Delsarte–Yudin and Cohn–Woo three-point bounds for 13 particles on the sphere S² with the Gaussian core exp(−3r²)

N = 13 classical particles lie on the unit sphere in ℝ³, and r is the chord between two. The energy E sums exp(−3r²) over all 78 pairs, and E₀ is its minimum.

Bounds are rounded outwards (lower ones down, upper ones up). The percentages that pairs and triples leave or close come from the printed bounds.

With t = x·y = 1 − r²/2, a pair has f(t) = exp(6t − 6). The zonal polynomials of S² are P₁ = t, P₂ = (3t² − 1)/2, P₃ = (5t³ − 3t)/2, P₄ = (35t⁴ − 30t² + 3)/8, P₅ = (63t⁵ − 70t³ + 15t)/8, P₆ = (231t⁶ − 315t⁴ + 105t² − 5)/16, … By the addition theorem, each structure factor S_k = 1 + (2/13) Σ_pairs P_k(t) is a sum of squares. For h = Σ c_k P_k,
E = 84.5 c₀ − 6.5 h(1) + Σ_pairs (f − h) + 6.5 Σ_(k≥1) c_k S_k,
so E₀ ≥ 84.5 c₀ − 6.5 h(1) if h ≤ f and c₁, c₂, … ≥ 0.

Where should h touch f? The uniform moments are ⟨t^j⟩ = 0, 1/3, 0, 1/5, 0, 1/7, … If S₁ to S_m vanished, a particle's 12 partners would have Σ t^j = 13⟨t^j⟩ − 1 = −1, 10/3, −1, 8/5, −1, 6/7, … up to j = m. Rule m, the Gauss or Radau quadrature for these sums, puts w partners at each root t of a polynomial. As f's derivatives are nonnegative, its Hermite interpolant there is an h ≤ f. Each has c_k ≥ 0, and proves E₀ ≥ 6.5 Σ w f. The last column is the rule's own 1 + Σ w P_(m+1)(t), which no real configuration can make negative. All entries are calculated from the unrounded t and w.
m | polynomial | t (w) | f(t) | lower bound | S_(m+1)
1 | 12t + 1 | −1/12 (12) | 0.001503 | 0.11 | −4.9
2 | (t + 1)(33t − 7) | −1 (2.93), 7/33 (9.08) | 6.144×10⁻⁶, 0.008851 | 0.52 | −4.6
3 | 27t² + 6t − 7 | −0.632 (5.68), 0.410 (6.32) | 5.581×10⁻⁵, 0.02902 | 1.194 | −2.2
4 | (t + 1)(35t² − 2t − 7) | −1 (1.16), −0.420 (5.59), 0.477 (5.25) | 6.144×10⁻⁶, 0.0002000, 0.04329 | 1.484 | −0.78
5 | 20t³ + 15t² − 6t − 3 | −0.898 (1.91), −0.341 (5.08), 0.489 (5.01) | 1.133×10⁻⁵, 0.0003198, 0.04671 | 1.5313 | 3.2
At m = 6, the rule has a root outside (−1, 1). Rule 5 has S₇ = 3.5, S₈ = −1.7, S₉ = 0.55, S₁₀ = 0.83, S₁₁ = 0.74. Imposing S_k ≥ 0 up to k = 20 gives 1.5414.

For an explicit h of degree 5, round the nodes to −0.9, −0.9, −0.3, −0.3, 0.5, 0.5 (doubled where h is tangent). Calculated unrounded and shown to 6 decimals, f's divided differences are
order 0: 0.000011, 0.000011, 0.00041, 0.00041, 0.049787, 0.049787
order 1: 0.000067, 0.000664, 0.002458, 0.061722, 0.298722
order 2: 0.000995, 0.00299, 0.074079, 0.296251
order 3: 0.003325, 0.050778, 0.277715
order 4: 0.033895, 0.162098
order 5: 0.091574
h = 0.000011 + 0.000067(t + 0.9) + 0.000995(t + 0.9)² + 0.003325(t + 0.9)²(t + 0.3) + 0.033895(t + 0.9)²(t + 0.3)² + 0.091574(t + 0.9)²(t + 0.3)²(t − 0.5)
= 0.000819 + 0.005317t + 0.043771t² + 0.1561t³ + 0.207885t⁴ + 0.091574t⁵
= 0.056986 + 0.138223 P₁ + 0.147972 P₂ + 0.103139 P₃ + 0.047517 P₄ + 0.011628 P₅.
Here f − h = (t + 0.9)²(t + 0.3)²(t − 0.5)² f⁽⁶⁾(ξ)/720 ≥ 0, h(1) = 0.50547 and E₀ ≥ 1.529.

Could real particles follow rule 5? Call its shells A, B, C. The polynomials ℓ_a = Σ ℓ_ak P_k that are 1 on shell a and 0 on the others are 0.2153 − 0.1917 P₁ + 0.863 P₂, 0.2295 − 0.8837 P₁ − 1.4415 P₂, 0.5552 + 1.0754 P₁ + 0.5784 P₂. Sums of their products would be uniform averages, so a pair in shell c, at t, would carry 13 Σ ℓ_ak ℓ_bk P_k(t)/n_k − ℓ_a(1)δ_bc − ℓ_b(1)δ_ac triangles with the other sides a and b, where n_k = 1, 3, 5 counts harmonics. The table uses the unrounded t and ℓ, and takes each triangle on one of its sides.
ab on c | Gram determinant | count
AA on A | −2.868 | 0.061
AB on A | −1.28 | −0.217
AC on A | −0.063 | 1.068
BB on A | −0.249 | 1.48
BC on A | 0.138 | 3.816
CC on A | −0.716 | 0.124
BB on B | 0.571 | 1.964
BC on B | 0.642 | 1.558
CC on B | 0.241 | 2.014
CC on C | 0.516 | 1.919
The count is negative for AB on A. The count is positive, although a negative determinant forbids the triangle, for AA on A, AC on A, BB on A and CC on A.

For three distinct particles x, y, z let u = x·y, v = x·z, p = y·z − uv and q = (1 − u²)(1 − v²). The zonal polynomials of the azimuths about x become Q₀ = 1, Q₁ = p, Q₂ = 2p² − q, Q₃ = 4p³ − 3pq, Q₄ = 8p⁴ − 8p²q + q², Q₅ = 16p⁵ − 20p³q + 5pq², … Averaged over triples, M_k[i, j] = 11⟨u^i v^j Q_k⟩ + ⟨u^(i+j) (1 − u²)^k⟩ is positive semidefinite, by the same addition theorem, and the Gram determinant requires q ≥ p². A semidefinite program adds this up to total degree D, and interval arithmetic verifies its bound.
D | moments | nearest shells t (w) with w > 0.06, uncertified | lower bound | seconds
10 | 66 | …, −0.9 (0.9), −0.48 (3.7), −0.15 (2), 0.49 (4.8), 0.66 (0.1) | 1.5534 | 0.4
12 | 101 | …, −0.52 (2.7), −0.25 (2.8), 0.28 (0.4), 0.46 (3.1), 0.56 (1.5) | 1.5724 | 0.9
14 | 146 | …, −0.53 (2.4), −0.3 (2.7), −0.03 (0.5), 0.42 (2.6), 0.55 (2.4) | 1.5806 | 2.9
16 | 203 | …, −0.48 (3.2), −0.23 (2), 0.15 (0.3), 0.44 (3.1), 0.56 (1.8) | 1.5870 | 10
At D = 16 the partners aren't all resolved into sharp shells. Each t is a group's mean, and the rms spread about the means is 0.03.

The best of 1000 numerical descents has, numerically, the point group C2v, 6 kinds of site (4 + 2 + 2 + 2 + 2 + 1) and the Delaunay coordinations 4 (×1), 5 (×10), 6 (×2), with t from −0.999 to 0.617. Its verified energy gives 1.5870 ≤ E₀ ≤ 1.6099. Pairs alone leave 4.3% of the upper bound. Triples close 17.5% of that at D = 10, 45.3% at D = 12, 57.2% at D = 14 and 66.6% at D = 16, leaving 1.4%.

At D = 12 the gain over pairs (uncertified) falls to 2% without M₁, 48% without M₂, 54% without M₃ and 75% without M₄. It stays above 95% without any one of q ≥ p², M₀ and M₅. These tests don't cover the other constraints. At D = 16, S₁ to S₉ are 0.00053, 0.0046, 0.0015, 0.010, 0.11, 3.7, 1.5, 0.28, 0.066 in the relaxed optimum and 2.8×10⁻⁵, 0.0026, 0.017, 0.0069, 0.23, 3.4, 1.6, 0.39, 0.059 in the trial. On the trial, the certificate's slack comes from penalized triangles (31%), M₄ (18%), M₂ (11%), M₁ (11%), M₀ (10%), M₃ (9%) and smaller terms (10%).